Delsarte–Yudin and Cohn–Woo three-point bounds for 8 axes on ℝP² with the Riesz repulsion 1/r⁶

N = 8 undirected axes in ℝ³ act as classical particles. Two at an angle θ have the distance r = sin θ. The energy E sums 1/r⁶ over all 28 pairs, and E₀ is its minimum.

Bounds are rounded outwards (lower ones down, upper ones up). The percentages that pairs and triples leave or close come from the printed bounds, and shares of the slack are rounded so that they add up.

With t = cos²θ, a pair has f(t) = 1/(1 − t)³. The zonal polynomials of ℝP² are P₁ = (3t − 1)/2, P₂ = (35t² − 30t + 3)/8, P₃ = (231t³ − 315t² + 105t − 5)/16, P₄ = (6435t⁴ − 12012t³ + 6930t² − 1260t + 35)/128, … By the addition theorem, each structure factor S_k = 1 + (1/4) Σ_pairs P_k(t) is a sum of squares. For h = Σ c_k P_k,
E = 32 c₀ − 4 h(1) + Σ_pairs (f − h) + 4 Σ_(k≥1) c_k S_k,
so E₀ ≥ 32 c₀ − 4 h(1) if h ≤ f and c₁, c₂, … ≥ 0.

Where should h touch f? The uniform moments are ⟨t^j⟩ = 1/3, 1/5, 1/7, … If S₁ to S_m vanished, a particle's 7 partners would have Σ t^j = 8⟨t^j⟩ − 1 = 5/3, 3/5, 1/7, … up to j = m. Rule m, the Gauss or Radau quadrature for these sums, puts w partners at each root t of a polynomial. As f's derivatives are nonnegative, its Hermite interpolant there is an h ≤ f. Each has c_k ≥ 0, and proves E₀ ≥ 4 Σ w f. The last column is the rule's own 1 + Σ w P_(m+1)(t), which no real configuration can make negative. All entries are calculated from the unrounded t and w.
m | polynomial | t (w) | f(t) | lower bound | S_(m+1)
1 | 21t − 5 | 5/21 (7) | 2.261 | 63.3 | −0.89
2 | t(25t − 9) | 0 (2.37), 9/25 (4.63) | 1.000, 3.815 | 80.12 | 1.1
At m = 3, 35t² − 3 has a root outside (0, 1). Rule 2 has S₄ = 2.6, S₅ = −0.71, S₆ = 1.3, S₇ = 1.6, S₈ = 1.1. Imposing S_k ≥ 0 up to k = 14 gives 81.29.

For an explicit h of degree 2, round the nodes to 0, 0.4, 0.4 (doubled where h is tangent). Calculated unrounded and shown to 4 decimals, f's divided differences are
order 0: 1, 4.6296, 4.6296
order 1: 9.0741, 23.1481
order 2: 35.1852
h = 1 + 9.0741t + 35.1852t(t − 0.4)
= 1 − 5t + 35.1852t²
= 6.3704 + 16.7725 P₁ + 8.0423 P₂.
Here f − h = t(t − 0.4)² f⁽³⁾(ξ)/6 ≥ 0, h(1) = 31.1852 and E₀ ≥ 79.1.

Could real particles follow rule 2? Call its shells A, B. The polynomials ℓ_a = Σ ℓ_ak P_k that are 1 on shell a and 0 on the others are 0.0741 − 1.8519 P₁, 0.9259 + 1.8519 P₁. Sums of their products would be uniform averages, so a pair in shell c, at t, would carry 8 Σ ℓ_ak ℓ_bk P_k(t)/n_k − ℓ_a(1)δ_bc − ℓ_b(1)δ_ac triangles with the other sides a and b, where n_k = 1, 5 counts harmonics. The table uses the unrounded t and ℓ.
ab on c | Gram determinant (best signs) | count
AA on A | 1 | 0.856
AB on A | 0.64 | 0.514
BB on A | 0.28 | 4.115
AA on B | 0.64 | 0.263
AB on B | 0.28 | 2.107
BB on B | 0.352 | 1.523
The counts aren't all integers.

For three distinct particles x, y, z let u = x·y, v = x·z, p = y·z − uv and q = (1 − u²)(1 − v²). The zonal polynomials of the azimuths about x become Q₀ = 1, Q₁ = p, Q₂ = 2p² − q, Q₃ = 4p³ − 3pq, Q₄ = 8p⁴ − 8p²q + q², Q₅ = 16p⁵ − 20p³q + 5pq², … Averaged over triples, for i, j of the parity of k, M_k[i, j] = 6⟨u^i v^j Q_k⟩ + ⟨u^(i+j) (1 − u²)^k⟩ is positive semidefinite, by the same addition theorem, and the Gram determinant requires q ≥ p². A semidefinite program adds this up to total degree D, and interval arithmetic verifies its bound.
D | moments | nearest shells t (w) with w > 0.06, uncertified | lower bound | seconds
8 | 14 | 0 (0.2), 0.02 (2.4), 0.37 (4.3) | no gain | 0.3
12 | 33 | 0.004 (1.5), 0.08 (1.5), 0.36 (2.6), 0.42 (1.4) | 83.43 | 0.3
16 | 63 | 0 (0.9), 0.06 (2), 0.2 (0.3), 0.39 (3.3), 0.45 (0.5) | 84.43 | 0.8
20 | 107 | 1×10⁻⁵ (0.9), 0.05 (1.9), 0.15 (0.3), 0.33 (0.8), 0.41 (3.1) | 84.51 | 8.2
24 | 168 | …, 0.05 (1.8), 0.12 (0.4), 0.29 (0.5), 0.4 (3.3), 0.47 (0.1) | 84.58 | 82

The best of 1000 numerical descents has, numerically, the point group C2h and 5 kinds of site (2 + 2 + 2 + 1 + 1), with t from 0 to 0.454. Its verified energy gives 84.58 ≤ E₀ ≤ 87.64. Pairs alone leave 7.2% of the upper bound. Triples close 0% of that at D = 8, 33.7% at D = 12, 49.4% at D = 16, 50.7% at D = 20 and 51.8% at D = 24, leaving 3.5%.

At D = 12 the gain over pairs (uncertified) falls to under 1% without M₁, under 1% without M₂, under 1% without M₃, 74% without M₄ and 51% without M₅. It stays above 95% without any one of q ≥ p² and M₀. These tests don't cover the other constraints. At D = 24, S₁ to S₆ are 0.0051, 0.041, 1.2, 2.0, 0.45, 0.31 in the relaxed optimum and 0.0039, 0.095, 1.1, 1.9, 0.48, 0.58 in the trial. On the trial, the certificate's slack comes from M₄ (35%), M₅ (29%), M₃ (10%), penalized triangles (9%), M₂ (9%) and smaller terms (8%). No pair's slack can exceed the gap, so interval bounds on it show that a ground state has every r ≥ 0.45.